Sum-rule bounds on the π polarizability of CH₂CHCHCHCHNH

C₅H₇N is the planar all-trans zigzag CH₂–CH–CH–CH–CH–NH, numbered 1 to 6 in that order. Its chain bonds lie in the yz plane at ±30° to +y, with the even atoms towards +z, and all its angles are 120°, with the zigzag continued by the H on N6. It has C1–C2 = 1.35, C2–C3 = 1.46, C3–C4 = 1.36, C4–C5 = 1.46, C5–N6 = 1.28, C–H = 1.09 and N–H = 1.01 Å. Ĥ is the Coulomb Hamiltonian of 6 π electrons (38 more are frozen) in 6 orbitals: π₁² π₂² π₃² of Hartree–Fock (RHF) in cc-pVDZ, and the 3 virtual π combinations closest to the STO-3G space. Its rounded integrals define a finite-basis problem, not the continuum one. Energies are in Eh, with totals counted from E(RHF) = −247.825 Eh. The Fock levels are π₁ −0.484 (27% on C5), π₂ −0.423 (29% on C2), π₃ −0.312 (27% each on C1 and C4), π₄ 0.165 (23% on C3), π₅ 0.303 and π₆ 0.401 (27% each on C3 and C4). Percentages are uncertified weights of orbitals on atoms and, below, of vectors in excitations i → a of the RHF determinant (only the largest are listed).

ψ is the lowest of 175 ¹A′ states (in Cs). An excited state n, at ω above it, has strength s = |⟨n|Y|ψ⟩|², where Y sums the electrons' coordinates. Bound α_yy = 2Σs/ω, and likewise α_zz, in atomic units, from the sums m_k = Σsωᵏ, which are expectation values in ψ, and a sharp floor under ω. Bounds are rounded outwards. Widths are taken from the printed bounds; other table entries, intermediate steps and diagnostics use unrounded values.

Y takes ψ into 174 excited ¹A′ states, as 82% π₃ → π₄ and 6.6% π₂ → π₅. The lowest (24% π₃² → π₄²) has ω ≥ Δ = 0.302. Both ψ and Δ come from an untimed diagonalization, and are then verified. The sums are m₀ = 6.85645, m₁ = 2.56481, m₂ = 0.985547 and m₃ = 0.396310. Putting every ω at Δ gives Unsöld's α_yy ≤ 2m₀/Δ = 13.713/0.302 ≈ 45.5. The mean is a₁ = m₁/m₀ = 0.37407, so by convexity α_yy ≥ 13.713/0.37407 ≈ 36.6. With the variance b₁² = m₂/m₀ − a₁² ≈ 0.00381, the worst case is a 2×2 matrix with elements a₁, b₁ and a* that has one level at Δ. That needs a* = 0.302 + 0.00381/(0.37407 − 0.302) ≈ 0.3549, so α_yy ≤ 13.713/(0.37407 − 0.00381/0.3549) ≈ 37.8. From m₃ the true element is a₂ ≈ 0.6842, and 13.713/(0.37407 − 0.00381/0.6842) ≈ 37.21 is a lower bound again. In general the sums through m_2k fix k Lanczos steps, and α_yy = 2m₀/(a₁ − b₁²/(a₂ − b₂²/…)). As the derivatives of 1/ω alternate in sign, this is too low when cut off after a_k (Gauss), and too high when closed by the a* that puts a pole at Δ (Radau):
k | a_k | b_k | a* | α_yy ≥ | ≤ | width/middle
1 | 0.3741 | 0.06172 | 0.3549 | 36.6 | 37.8 | 3.2%
2 | 0.6842 | 0.2405 | 0.4776 | 37.21 | 37.34 | 0.35%
3 | 1.054 | 0.3081 | 0.4665 | 37.261 | 37.275 | 0.038%
4 | 1.200 | 0.3875 | 0.5068 | 37.2657 | 37.2674 | 0.0046%

The 4 steps take 0.6 ms. At k = 2, Gauss puts the rounded strengths 6.613 at 0.362 and 0.243 at 0.696, and Radau 1.393 at 0.302, 5.382 at 0.386 and 0.081 at 0.848. The uncertified spectrum's main lines are 6.21 at 0.358 (90% π₃ → π₄), 0.128 at 0.513 (40% π₃ → π₆) and 0.254 at 0.526 (24% π₃² → π₄²). Radau's pole at Δ gives 25% of its bound, but the real level only 0.35% of α_yy. The upper side has 55% of the unrounded slack. The oscillator strengths sum to 2m₁ = 5.13, against 6 active electrons.

Z takes ψ into 174 excited ¹A′ states, as 37% π₁ → π₆, 27% π₂ → π₅ and 18% π₃ → π₄. The lowest (24% π₃² → π₄²) has ω ≥ Δ = 0.302. Here m₀ = 1.588, so α_zz ≤ 3.176/0.302 ≈ 10.6, and then:
k | a_k | b_k | a* | α_zz ≥ | ≤ | width/middle
1 | 0.5460 | 0.1220 | 0.3630 | 5.81 | 6.29 | 7.9%
2 | 0.5364 | 0.2058 | 0.5463 | 6.127 | 6.184 | 0.93%
3 | 0.9873 | 0.3628 | 0.6005 | 6.1559 | 6.1652 | 0.15%

By each table's last row, the difference α_yy − α_zz lies in [31.1005, 31.1115], and its sign is settled at k = 1. At a frequency ν < 0.302, 2/ω becomes 1/(ω − ν) + 1/(ω + ν). At k = 4, the ν² coefficient of α_yy lies in [282.82, 283.06], and α_yy(ν) in:
ν | k = 1 | k = 2 | k = 4
0.091 | [38.9, 40.6] | [39.68, 39.91] | [39.7680, 39.7724]
0.18 | [47.7, 52.4] | [49.23, 50.21] | [49.498, 49.533]
0.27 | [76.5, 126.7] | [82.9, 101.0] | [84.8, 86.2]

Changing C5–N6 from 1.28 Å, with new orbitals:
C5–N6 | Δ | m₀ | a₁ | b₁ | α_yy at k = 1 | at k = 4
1.10 Å | 0.325 | 6.336 | 0.4067 | 0.0855 | [31.1, 32.6] | [32.0581, 32.0598]
1.40 Å | 0.265 | 7.172 | 0.3563 | 0.0591 | [40.2, 41.7] | [40.9056, 40.9081]
1.50 Å | 0.236 | 7.410 | 0.3437 | 0.0621 | [43.1, 45.0] | [43.9545, 43.9588]

So α_yy rises at each step from 1.10 Å to 1.50 Å.